Solvable potentials from below for a Coulomb potential with a 1/r⁴ core in three dimensions

(a) A particle in three dimensions has H = −∇² + V with V = 1/r⁴ − 36/r (ħ²/2m = 1). E₀ < E₁ < … are its levels among radial states. Bound the first levels from below, each by its own solvable potential, and enclose the spacing E₁ − E₀.
(b) As in (a), with V = 2/r⁴ − 36/r.

Bounds are rounded outwards (lower ones down, upper ones up). Percentages and bounds on E₁ − E₀ come from the rounded numbers as printed.

(a) Here ∇²ψ = ψ″ + 2ψ′/r, with weight r².

By the min–max principle, V ≥ V₀ + C everywhere puts each level at least C above the matching level of V₀. The best V₀ can differ for each n.

Level n = 0. The Kratzer potential V₀ = 12/r² − 52/r has levels eₙ = −676/(n + 4)². Since
  r⁴(V − V₀) = 16r³ − 12r² + 1 = (r − 1/2)²(16r + 4) ≥ 0
min–max gives E₀ ≥ −169/4.

Level n = 1. The Kratzer potential V₀ = 35/(4r²) − 91/(2r) has levels eₙ = −8281/(4(2n + 7)²). Since
  r⁴(V − V₀ + 1) = r⁴ + 19r³/2 − 35r²/4 + 1 = r(r − 7/12)²(r + 32/3) + (161/48)(r − 112/207)² + 101/5589 ≥ 0
min–max gives E₁ ≥ −8281/324 − 1 = −8605/324.

Level n = 2. The Kratzer potential V₀ = 6/r² − 42/r has levels eₙ = −441/(n + 3)². Since
  r⁴(V − V₀) = 6r³ − 6r² + 1 = (r − 2/3)²(6r + 2) + 1/9 ≥ 0
min–max gives E₂ ≥ −441/25.

Upper bounds. The eigenvalues of H on any two-dimensional subspace, its Ritz values, lie above E₀ and E₁ in turn. Take φ = r⁴ e^(−6r) and the orthogonal χ = (r − 11/12)φ. Matrix elements are taken as (g, Hh) = ∫(g′h′ + Vgh). Averaging over the normalized φ², ⟨rⁿ⁺¹⟩/⟨rⁿ⟩ = (n + 11)/12, so ⟨1/r⁴⟩ = 144/35, ⟨1/r³⟩ = 12/5, ⟨1/r²⟩ = 8/5, ⟨1/r⟩ = 6/5, ⟨r⟩ = 11/12 and ⟨r²⟩ = 11/12. Then
  (φ, Hφ) = ⟨36 − 84/r + 16/r² + 1/r⁴⟩ = 36 − 504/5 + 128/5 + 144/35 = −1228/35
  (φ, Hχ) = ⟨36r − 123 + 97/r − 44/(3r²) + 1/r³ − 11/(12r⁴)⟩ = 33 − 123 + 582/5 − 352/15 + 12/5 − 132/35 = 164/105
  (χ, Hχ) = ⟨36r² − 162r + 881/4 − 429/(4r) + 130/(9r²) − 11/(6r³) + 121/(144r⁴)⟩ = 33 − 297/2 + 881/4 − 1287/10 + 208/9 − 22/5 + 121/35 = −449/252
  ‖χ‖² = ⟨r² − 11r/6 + 121/144⟩ = 11/12 − 121/72 + 121/144 = 11/144
The Ritz values solve (E + 1228/35)(E + 1796/77) = 430336/13475, so E₀ ≤ −11244/385 − √((2264/385)² + 430336/13475) < −37.3 and E₁ ≤ −11244/385 + √((2264/385)² + 430336/13475) < −21.0.

So −42.3 ≤ E₀ ≤ −37.3 and −26.6 ≤ E₁ ≤ −21.0, which gives 10.7 ≤ E₁ − E₀ ≤ 21.3. Numerically (not certified) the levels are −38.05, −21.27 and −13.51, so the lower bounds −42.3, −26.6 and −17.7 miss by 25%, 32% and 25% of the first spacing.

(b) Level n = 0. The Kratzer potential V₀ = 12/r² − 136/(3r) has levels eₙ = −4624/(9(n + 4)²). Since
  r⁴(V − V₀ + 3) = 3r⁴ + 28r³/3 − 12r² + 2 = (r − 2/3)²(3r² + 40r/3 + 40/9) + 2/81 ≥ 0
min–max gives E₀ ≥ −289/9 − 3 = −316/9.

Level n = 1. The Kratzer potential V₀ = 88/(9r²) − 44/r has levels eₙ = −4356/(3n + 11)². Since
  r⁴(V − V₀ + 1/2) = r⁴/2 + 8r³ − 88r²/9 + 2 = r(r − 4/5)²(r/2 + 44/5) + (896/225)(r − 99/140)² + 38/4375 ≥ 0
min–max gives E₁ ≥ −1089/49 − 1/2 = −2227/98.

Level n = 2. With the same comparison to V₀ = 88/(9r²) − 44/r, min–max gives E₂ ≥ −4356/289 − 1/2 = −9001/578.

Upper bounds. Take φ = r⁵ e^(−6r) and the orthogonal χ = (r − 13/12)φ. Averaging over the normalized φ², ⟨rⁿ⁺¹⟩/⟨rⁿ⟩ = (n + 13)/12, so ⟨1/r⁴⟩ = 96/55, ⟨1/r³⟩ = 72/55, ⟨1/r²⟩ = 12/11, ⟨1/r⟩ = 1, ⟨r⟩ = 13/12 and ⟨r²⟩ = 91/72. Then
  (φ, Hφ) = ⟨36 − 96/r + 25/r² + 2/r⁴⟩ = 36 − 96 + 300/11 + 192/55 = −1608/55
  (φ, Hχ) = ⟨36r − 141 + 134/r − 325/(12r²) + 2/r³ − 13/(6r⁴)⟩ = 39 − 141 + 134 − 325/11 + 144/55 − 208/55 = 71/55
  (χ, Hχ) = ⟨36r² − 186r + 1197/4 − 533/(3r) + 4513/(144r²) − 13/(3r³) + 169/(72r⁴)⟩ = 91/2 − 403/2 + 1197/4 − 533/3 + 4513/132 − 312/55 + 676/165 = −119/66
  ‖χ‖² = ⟨r² − 13r/6 + 169/144⟩ = 91/72 − 169/72 + 169/144 = 13/144
The Ritz values solve (E + 1608/55)(E + 2856/143) = 725904/39325, so E₀ ≤ −17592/715 − √((3312/715)² + 725904/39325) < −30.9 and E₁ ≤ −17592/715 + √((3312/715)² + 725904/39325) < −18.2.

So −35.2 ≤ E₀ ≤ −30.9 and −22.8 ≤ E₁ ≤ −18.2, which gives 8.1 ≤ E₁ − E₀ ≤ 17.0. Numerically (not certified) the levels are −31.49, −18.46 and −12.06, so the lower bounds −35.2, −22.8 and −15.6 miss by 28%, 33% and 27% of the first spacing.